Ground-state energy in the plane of matter with the exponential repulsion exp(−4r)

Identical classical particles lie in the plane at mean density 1, with the pair energy v(r) = exp(−4r). Bound e₀, the infimum of the energy per particle e over all periodic configurations, with any cell and any number of particles in it.

Bounds are rounded outwards (lower ones down, upper ones up). Gaps come from the printed bounds.

The potential is a mixture of Gaussians, v = ∫ exp(−τr²) dμ with dμ = 2 exp(−4/τ) dτ/√(πτ³). Each is positive and has a positive transform, so it contributes at least the larger of 0 and [(π/τ) − 1]/2. So split v at τ = π into the narrow part s and the wide part w, with ŵ(k) = ∫₀^π (π/τ) exp(−π²k²/τ) dμ. Poisson summation gives
e = b + ½ Σ n s(r) + ½ Σ m ŵ(k),
where n is the mean number of partners at distance r, m ≥ 0 is the Bragg intensity at |k| > 0 (1 for each reciprocal vector of a lattice), and transforms use exp(−2πik·x). Both sums are nonnegative, as in Onsager's argument, so e₀ ≥ b = [ŵ(0) − w(0)]/2 ≈ (0.1833708 − 0.1105403)/2, which rounds down to 0.0364152.

Crystals, with both sums taken over all shells and their tails bounded:
crystal | first two r (n) | ½ Σ n s | first two k (m) | ½ Σ m ŵ | e, at most
triangular | 1.075 (6), 1.861 (6) | 0.003575 | 1.075 (6), 1.861 (6) | 0.003172 | 0.043163
square | 1 (4), 1.414 (4) | 0.004505 | 1 (4), 1.414 (4) | 0.003943 | 0.044864
honeycomb | 0.877 (3), 1.52 (6) | 0.0086026 | 0.76 (1.5), 1.316 (6) | 0.0084508 | 0.053469
kagome | 0.931 (4), 1.612 (4) | 0.0076256 | 0.62 (0.67), 1.075 (0.67) | 0.0094872 | 0.053528
Carried to more digits, the first has e ≤ 0.043162241345.

The sums can't both be small. For any radial Schwartz function g, Σ n g(r) − Σ m ĝ(k) = ĝ(0) − g(0), so g ≤ s and ĝ ≥ −ŵ give Cohn and Kumar's bound e₀ ≥ b + [ĝ(0) − g(0)]/2. One shell, the same in r and k, satisfies this identity for every cubic in x = πr² times e⁻ˣ if 2x² − 9x + 6 = 0 and n = m = eˣ/(2x − 1). The larger root is x = 3.686, so r = 1.0832 and n = 6.260. A cubic can thus gain at most (6.260/2)(0.001107 + 0.0009844), which rounds up to 0.00655. With x = πr² and y = πk², the transform takes x, x², x³ times e⁻ˣ to 1 − y, 2 − 4y + y², 6 − 18y + 9y² − y³ times e⁻ʸ. So
g = (−0.00276 + 0.00701x + 0.00951x² − 0.00216x³) e⁻ˣ has
ĝ = (0.01031 − 0.00617y − 0.00993y² + 0.00216y³) e⁻ʸ.
Interval arithmetic proves both inequalities for this pair, which gains 0.006535: e₀ ≥ 0.04295.

Optimized polynomials, verified in the same way. Gaps are relative to the upper bound. The shells (uncertified) are the first with a weight over 0.001 in the relaxed optimum, the cheapest n, m ≥ 0 that obey Poisson's formula to that degree. No configuration need have them.
degree | r (n) | k (m) | lower bound | gap | seconds
3 | 1.083 (6.26) | 1.083 (6.26) | 0.042962 | 0.46% | 0.04
7 | 1.075 (6.03), 1.92 (9.31) | 1.075 (6.03), 1.92 (9.31) | 0.0431424 | 0.046% | 0.07
11 | 1.075 (6.01), 1.884 (7.32) | 1.075 (6.01), 1.884 (7.32) | 0.04315628 | 0.014% | 0.1
19 | 1.075 (6), 1.861 (6) | 1.075 (6), 1.861 (6) | 0.043162228 | 3.1×10⁻⁵% | 0.2
31 | 1.075 (6), 1.861 (6) | 1.075 (6), 1.861 (6) | 0.043162241315 | 7.0×10⁻⁸% | 0.4
So 0.043162241315 ≤ e₀ ≤ 0.043162241345.

With the g of degree 31, Σ n (s − g) is at most twice the gap of 3.0×10⁻¹¹ in any configuration at least as good as the best crystal here. For r ≤ 0.85, s − g ≥ 0.003, so a particle averages at most 2.0×10⁻⁸ partners there, where an ideal gas has 2.3. For r ≤ 0.95, s − g ≥ 0.00061, so a particle averages at most 9.9×10⁻⁸ partners there, where an ideal gas has 2.8. For 1.25 ≤ r ≤ 1.55, s − g ≥ 0.00011, so a particle averages at most 5.5×10⁻⁷ partners there, where an ideal gas has 2.6.